Building the Kantorovich potential of three electrons on 10 sites of a simple cubic lattice

A finite lattice model has three electrons, at most two per site. The sites are A (0,1,0), B (1,1,0), C (0,0,1), D (1,0,1), E (0,1,1), F (1,1,1), G (2,1,1), H (1,2,1), J (0,0,2), K (1,1,2). The Coulomb pair energy 100/r is rounded to w = 100, 71, 58, 50, 45, 41 at squared distances r² = 1, 2, 3, 4, 5, 6. A pair on one site has w = 300. The mean occupations are ρ = A 0.4, B 0.5, C 0.1, D 0.2, E 0.2, F 0.1, G 0.3, H 0.1, J 0.6, K 0.5. A plan is a mixture of configurations (lists of occupied sites) with these means, and V is the least mean repulsion of any plan. No quantum state with these occupations has less.

The pair energies are
    A   B   C   D   E   F   G   H   J   K
A 300 100  71  58 100  71  45  58  45  45
B     300  58  71  71 100  71  71  41  50
C         300 100 100  71  45  45 100  58
D             300  71 100  71  50  71  71
E                 300 100  50  71  71  71
F                     300 100 100  58 100
G                         300  71  41  71
H                             300  41  71
J                                 300  71
K                                     300

Given any potential u on the sites, call a configuration's repulsion minus its sum of u its net energy. If c is the lowest of the 210 net energies, averaging gives V ≥ c + Σ u_i ρ_i. Start from u = 0. The lowest configuration is AGJ, so V ≥ c = 45 + 45 + 41 = 131.

If every lowest configuration has at most k electrons in a set S, but ρ(S) > k, raising u on S by δ gains δ(ρ(S) − k), until a fuller configuration ties. Each step scans many sets for an S with a large gain. It lists the configurations that are lowest, then one that ties with them soonest and its present net energy.
1. S = EFK has ρ = 0.8 but gets none from AGJ. AGK has 1 there, at 161, so δ = 30. Now u = (0, 0, 0, 0, 30, 30, 0, 0, 0, 30), c = 131, V ≥ 155.
2. S = DFH has ρ = 0.4 but gets none from AGJ, AGK, AJK. ADK has 1 there, at 174 − 30 = 144, so δ = 13. Now u = (0, 0, 0, 13, 30, 43, 0, 13, 0, 30), c = 131, V ≥ 160.2.
3. S = BDFG has ρ = 1.1 but gets at most 1 from ADK, AFJ, AGJ, AGK, AHJ, AHK, AJK, CHK. BDK has 2 there, at 192 − 13 − 30 = 149, so δ = 18. Now u = (0, 18, 0, 31, 30, 61, 18, 13, 0, 30), c = 113, V ≥ 162.
4. S = CH has ρ = 0.2 but gets none from ADK, AFJ, AGJ, AGK, BDK, DEG. BCK has 1 there, at 166 − 18 − 30 = 118, so δ = 5. Now u = (0, 18, 5, 31, 30, 61, 18, 18, 0, 30), c = 113, V ≥ 163.
5. S = BEJ has ρ = 1.3 but gets at most 1 from ADK, AFJ, AGJ, AGK, BCK, BDK, DEG, DEH, DHJ, DHK. BEK has 2 there, at 192 − 18 − 30 − 30 = 114, so δ = 1. Now u = (0, 19, 5, 31, 31, 61, 18, 18, 1, 30), c = 112, V ≥ 163.3.

The lowest configurations can now be mixed into ρ, and such a plan attains the bound:
probability | configuration | repulsion | sum of u
0.3 | AGJ | 45 + 45 + 41 = 131 | 19
0.2 | BJK | 41 + 50 + 71 = 162 | 50
0.1 | AFJ | 71 + 45 + 58 = 174 | 62
0.1 | BCK | 58 + 50 + 58 = 166 | 54
0.1 | BDK | 71 + 50 + 71 = 192 | 80
0.1 | BEK | 71 + 50 + 71 = 192 | 80
0.1 | DEH | 71 + 50 + 71 = 192 | 80
Hence V = 0.3·131 + 0.2·162 + 0.1·174 + 0.1·166 + 0.1·192 + 0.1·192 + 0.1·192 = 163.3, which is 269.76 below the mean field, ½Σ_ij w_ij ρ_i ρ_j = 433.06. Relative to that 269.76, the gap was 12% initially, 3.1% after step 1, 0.48% after step 3 and 0.11% after step 4.

Since c doesn't depend on ρ, the same u is a tangent bound for every other density:
charge moved | tangent bound | exact | an optimal plan
0.1 from K to E | 163.3 + 0.1·1 = 163.4 | 165.4 | 0.3 AGJ + 0.2 BJK + 0.1 AFJ + 0.1 BCK + 0.1 BDE + 0.1 BEK + 0.1 DEH
0.2 from G to D | 163.3 + 0.2·13 = 165.9 | 170.1 | 0.2 ADK + 0.2 BJK + 0.1 AFJ + 0.1 AGJ + 0.1 BCK + 0.1 BDJ + 0.1 BEJ + 0.1 DEH
0.2 from K to G | 163.3 − 0.2·12 = 160.9 | 161.5 | 0.3 AGJ + 0.2 BGJ + 0.1 AFJ + 0.1 BCK + 0.1 BDK + 0.1 BEK + 0.1 DEH
0.6 from J to B | 163.3 + 0.6·18 = 174.1 | 219.8 | 0.4 ABK + 0.2 BEG + 0.1 BBK + 0.1 BCF + 0.1 BDG + 0.1 BDH